Ground-state energy of soft matter in 7 dimensions with the dome-shaped repulsion max(0, 1 − (r/2)²)²

Identical classical particles lie in 7 dimensions at mean density 1, with the pair energy v(r) = max(0, 1 − (r/2)²)². They may coincide. Bound e₀, the infimum of the energy per particle e over all periodic configurations, with any cell and any number of particles in it.

Bounds are rounded outwards (lower ones down, upper ones up) after allowing for numerical error, which can move even a round value. Unless stated otherwise, gaps come from the printed bounds.

Poisson summation gives, for any smooth and rapidly falling radial h,
e = [ĥ(0) − h(0)]/2 + ½ Σ n (v − h)(r) + ½ Σ m ĥ(k),
where n is the mean number of partners at distance r, m ≥ 0 is the Bragg intensity at |k| > 0 (1 for each reciprocal vector of a lattice), and transforms use exp(−2πik·x). The first term is Cohn and Kumar's bound if h ≤ v and ĥ ≥ 0. Numerically v̂(0) = 48.87, and v̂ dips to −0.34 at k = 0.84, so h = v isn't allowed. The E₇* crystal has its first Bragg shell at 1.346, and putting that at the dip would take (1.346/0.84)⁷ = 27 particles per site.

The best trial crystal from a wider scan, and four of its rivals, with each pair on a site costing v(0) = 1. Both v and e use the unrounded r, and e covers all shells, with the tail bounded.
crystal | per site | first three r (n) on other sites | v(r) | e, at most
E₇ | 15 | 1.982 (1890), 2.802 (11340), 3.432 (31080) | 0.000334, 0, 0 | 7.316
E₇ | 16 | 2 (2016), 2.828 (12096), 3.464 (33152) | 0, 0, 0 | 7.501
E₇ | 14 | 1.962 (1764), 2.775 (10584), 3.399 (29008) | 0.00140, 0, 0 | 7.74
E₇ | 17 | 2.017 (2142), 2.853 (12852), 3.494 (35224) | 0, 0, 0 | 8.01
D₇⁺ | 16 | 1.966 (1024), 2.102 (1344), 2.878 (7168) | 0.00115, 0, 0 | 8.09
Thick alternating slabs of two crystals do better: E₇ with 16 per site (volume 0.95 per particle, e ≤ 7.7134) and E₇ with 15 per site (volume 1.01 per particle, e ≤ 7.2264). The lever rule gives them 1/6 and 5/6 of the particles, so e₀ ≤ 7.308.

A certificate of degree 3. With x = 0.5πr² and y = πk²/0.5, the transform takes x, x², x³ times e⁻ˣ to 3.5 − y, 15.75 − 9y + y², 86.625 − 74.25y + 16.5y² − y³ times 0.5^(−7/2) e⁻ʸ. So
h = (0.988 + 0.07445x + 0.1206x² − 0.02525x³) e⁻ˣ has
ĥ = 0.5^(−7/2) (0.96074375 + 0.7149625y − 0.296025y² + 0.02525y³) e⁻ʸ.
Interval arithmetic proves h ≤ v and ĥ ≥ 0. It's nearly tight at r = 0 (v = 1.000, h = 0.9880), r = 1.99 (v = 9.950×10⁻⁵, h = 7.953×10⁻⁵) and k = 1 (ĥ = 0.00063). With ĥ(0) = 10.870 it gives e₀ ≥ 4.9.

Higher degrees, verified in the same way, with the best of five widths. Gaps are relative to the upper bound. The shells (uncertified) are the first with a weight over 0.001 in the relaxed optimum, the cheapest n, m ≥ 0 that obey Poisson's formula to that degree. No configuration need have them.
degree | x/πr² | r (n) | k (m) | lower bound | gap | seconds (for that width)
3 | 0.5 | 0 (9.99), 1.991 (2265) | 1.004 (206) | 5.08 | 30% | 0.04
7 | 0.5 | 0 (12.3), 1.989 (2055), 2.956 (2.16×10⁴) | 0.95 (155), 1.411 (1609) | 6.25 | 14% | 0.04
15 | 0.5 | 0 (12.8), 1.988 (2004), 2.875 (1.48×10⁴) | 0.939 (145), 1.359 (1073) | 6.537 | 11% | 0.06
27 | 0.6 | 0 (12.8), 1.987 (2000), 2.868 (1.43×10⁴) | 0.939 (145), 1.354 (1032) | 6.556 | 10% | 0.1
Degree 41 gave no better verified bound. So 6.556 ≤ e₀ ≤ 7.308.

The gap, from unrounded values, shell by shell in the best trial state (within a slab, m is multiplied by its density):
crystal, per site | shell | n or m | share of gap
E₇, 16 | r = 0 | 15 | under 0.1%
E₇, 16 | r = 1.985 | 2016 | 0.1%
E₇, 16 | k = 0.872 | 58.9 | 9.5%
E₇, 16 | k = 1.007 | 133 | 6.0%
E₇, 15 | r = 0 | 14 | 0.1%
E₇, 15 | r = 1.984 | 1890 | 0.8%
E₇, 15 | k = 0.873 | 55.4 | 44.2%
E₇, 15 | k = 1.008 | 125 | 28.6%
The density difference between the slabs, which is intensity near k = 0, supplies 0.5%. Farther shells supply 10.2%.

The last h also proves e₀ ≥ 7.056ρ − 0.5 at every density ρ. If no two particles are closer than r₀, h ≤ v is only needed beyond it, and degree 41 gives e ≥ 6.764 for r₀ = 0.2, e ≥ 7.040 for r₀ = 0.3 and e ≥ 8.306 for r₀ = 0.5. So no configuration that keeps all particles 0.5 apart can reach e₀.